Contact forces on a line: energy bounds for AABB and AAABB with masses 1 : 1

Particles on a continuous line, at zero total momentum, have H = Σpᵢ²/2mᵢ − Σgᵢⱼ δ(xᵢ − xⱼ), with ħ = 1, masses m_A = 1 and m_B = 1, and couplings g_AA = 0, g_AB = 4 and g_BB = 1. Like particles are bosons. Bound the bottom E of the spectrum of AABB and AAABB, and test its stability.

Bounds given as decimals are rounded outwards (lower ones down, upper ones up), and decimal values of ε down. Percentages come from the printed numbers.

Pairs. If the kinetic energy is shared out as Σaᵢⱼpᵢⱼ², with pᵢⱼ conjugate to xᵢ − xⱼ, each attractive pair contributes at least −g²/4a. With μ the reduced mass, the naive a = 1/[2μ(N − 1)], for N particles, drops the pairs' overall motion, and Hall and Post's a = (mᵢ + mⱼ)/(2μΣm) does not. Their optimized version also mixes spectators' momenta into each pᵢⱼ (particles are numbered alphabetically). Percentages are gaps to the best upper bound, relative to its size.
For AABB, the attractive pairs AB and BB get a = (1/3, 1/3) and E ≥ 4 × (−12) − 3/4 = −195/4 (126%), or a = (1/2, 1/2) and E ≥ 4 × (−8) − 1/2 = −65/2 (51%). With p₁₃ = (p₁ − p₃)/2 − (7/68)p₂ + (3/68)p₄ and p₃₄ = (p₃ − p₄)/2, the shares can be a = (0.6872, 0.1860), rounded down, and E ≥ −24.63 (14%).
For AAABB, the attractive pairs AB and BB get a = (1/4, 1/4) and E ≥ 6 × (−16) − 1 = −97 (181%), or a = (2/5, 2/5) and E ≥ 6 × (−10) − 5/8 = −485/8 (76%). With p₁₄ = (p₁ − p₄)/2 − (3/22)(p₂ + p₃) − (3/154)p₅ and p₄₅ = (p₄ − p₅)/2, the shares can be a = (0.6169, 0.1452), rounded down, and E ≥ −40.63 (18%).

Orderings. Cut space into the orderings of the particles, and split each contact's g into shares y and y′ for the two orderings that meet there. In one ordering, give the particles numbers u that step up by y from left to right. Completing the squares |∂ᵢΨ + 2mᵢuᵢΨ|², with Σmu shifted to 0, absorbs those shares and leaves the energy ε = −2[Σmu² − (Σmu)²/Σm], so E ≥ min ε. One choice is y = g/2. Another is Barta's, 2mᵢuᵢ = −∂ᵢ ln ψ for ψ = exp(−Σκᵢⱼ|xᵢ − xⱼ|) with κ = μg, and then ε is ψ's local energy. Mirror images are counted together.
For AABB, κ = 0 (AA), 2 (AB) and 1/2 (BB).
ordering | ε for y = g/2 | 2mu from ψ | its ε
AABB | −83/8 | −4, −4, 7/2, 9/2 | −129/4
ABAB | −40 | −4, −1/2, 0, 9/2 | −73/4
ABBA | −41/2 | −4, −1/2, 1/2, 4 | −65/4
BAAB | −16 | −9/2, 0, 0, 9/2 | −81/4
Halving is limited by ABAB, where u = (0, 2, 4, 6) and E ≥ −2[56 − 12²/4] = −40 (86%). Barta's choice is limited by AABB, and gives E ≥ −129/4 (50%).
For AAABB, κ = 0 (AA), 2 (AB) and 1/2 (BB).
ordering | ε for y = g/2 | 2mu from ψ | its ε
AAABB | −62/5 | −4, −4, −4, 11/2, 13/2 | −241/4
AABAB | −272/5 | −4, −4, 3/2, 0, 13/2 | −153/4
AABBA | −143/5 | −4, −4, 3/2, 5/2, 4 | −113/4
ABAAB | −208/5 | −4, −5/2, 0, 0, 13/2 | −129/4
ABABA | −80 | −4, −5/2, 0, 5/2, 4 | −89/4
BAAAB | −16 | −13/2, 0, 0, 0, 13/2 | −169/4
Halving is limited by ABABA, where u = (0, 2, 4, 6, 8) and E ≥ −2[120 − 20²/5] = −80 (132%). Barta's choice is limited by AAABB, and gives E ≥ −241/4 (75%).

Best shares. Maximizing min ε, with y + y′ ≥ g at each contact, is a convex problem, whose solution is rounded here. The last column compares its multipliers with the orderings' probabilities in the best one-term trial state, each rounded so that they add up to 1. For AABB:
ordering | y | ε | probability
AABB | 0, 3.03, 0.5 | −21.77 | 0.299 / 0.249
ABAB | 1.67, 0.97, 1.93 | −21.86 | 0.354 / 0.375
ABBA | 2.07, 0.5, 2.07 | −21.78 | 0.179 / 0.201
BAAB | 2.33, 0, 2.33 | −21.72 | 0.168 / 0.175
So E ≥ −21.86, and with six decimals in y, E ≥ −21.80 (1.1%, 0.06 s).
For AAABB:
ordering | y | ε | probability
AAABB | 0, 0, 3.56, 0.5 | −35.09 | 0.162 / 0.119
AABAB | 0, 2.23, 0.44, 2.35 | −35.25 | 0.200 / 0.186
AABBA | 0, 2.66, 0.5, 1.65 | −35.20 | 0.226 / 0.253
ABAAB | 1.04, 1.77, 0, 2.7 | −35.23 | 0.207 / 0.216
ABABA | 1.3, 1.34, 1.34, 1.3 | −35.07 | 0.120 / 0.146
BAAAB | 2.96, 0, 0, 2.96 | −35.05 | 0.085 / 0.080
So E ≥ −35.25, and with six decimals in y, E ≥ −35.17 (1.9%, 0.03 s).

Upper bounds. The state exp(−Σ c × gap between neighbours) is continuous if each rate c depends only on the two groups that the gap separates, and an ordering then has weight Π1/c, as does its mirror image.
For AABB, ψ has c = 4 (A|ABB), 9/2 (B|AAB), 8 (AA|BB) and 9/2 (AB|AB), and the weighted mean of its ε gives E ≤ −21.22. Rates (4.2, 4.5, 7.4, 4.9) give −21.45, and a sum of six such terms gives −21.56 (1.6 s).
For AAABB, ψ has c = 4 (A|AABB), 13/2 (B|AAAB), 8 (AA|ABB), 13/2 (AB|AAB) and 12 (BB|AAA), and the weighted mean of its ε gives E ≤ −33.71. Rates (4.5, 6.1, 8.1, 7, 11) give −34.39, and a sum of six such terms gives −34.50 (1.8 s).

Result. The same method bounds the fragments, whose energies are the break-up thresholds. For AABB, −21.80 ≤ E ≤ −21.56. The thresholds obey E(ABB) ≥ −9.84, E(AAB) ≥ −8.58, E(AB) + E(AB) ≥ −8.00 and E(BB) + E(AA) ≥ −0.25, so AABB is stable by at least 11. For AAABB, −35.17 ≤ E ≤ −34.50. The thresholds obey E(AABB) ≥ −21.80, E(AAAB) ≥ −13.50, E(AAB) + E(AB) ≥ −12.58 and E(ABB) + E(AA) ≥ −9.84, and the rest are no lower than the last, so AAABB is stable by at least 12.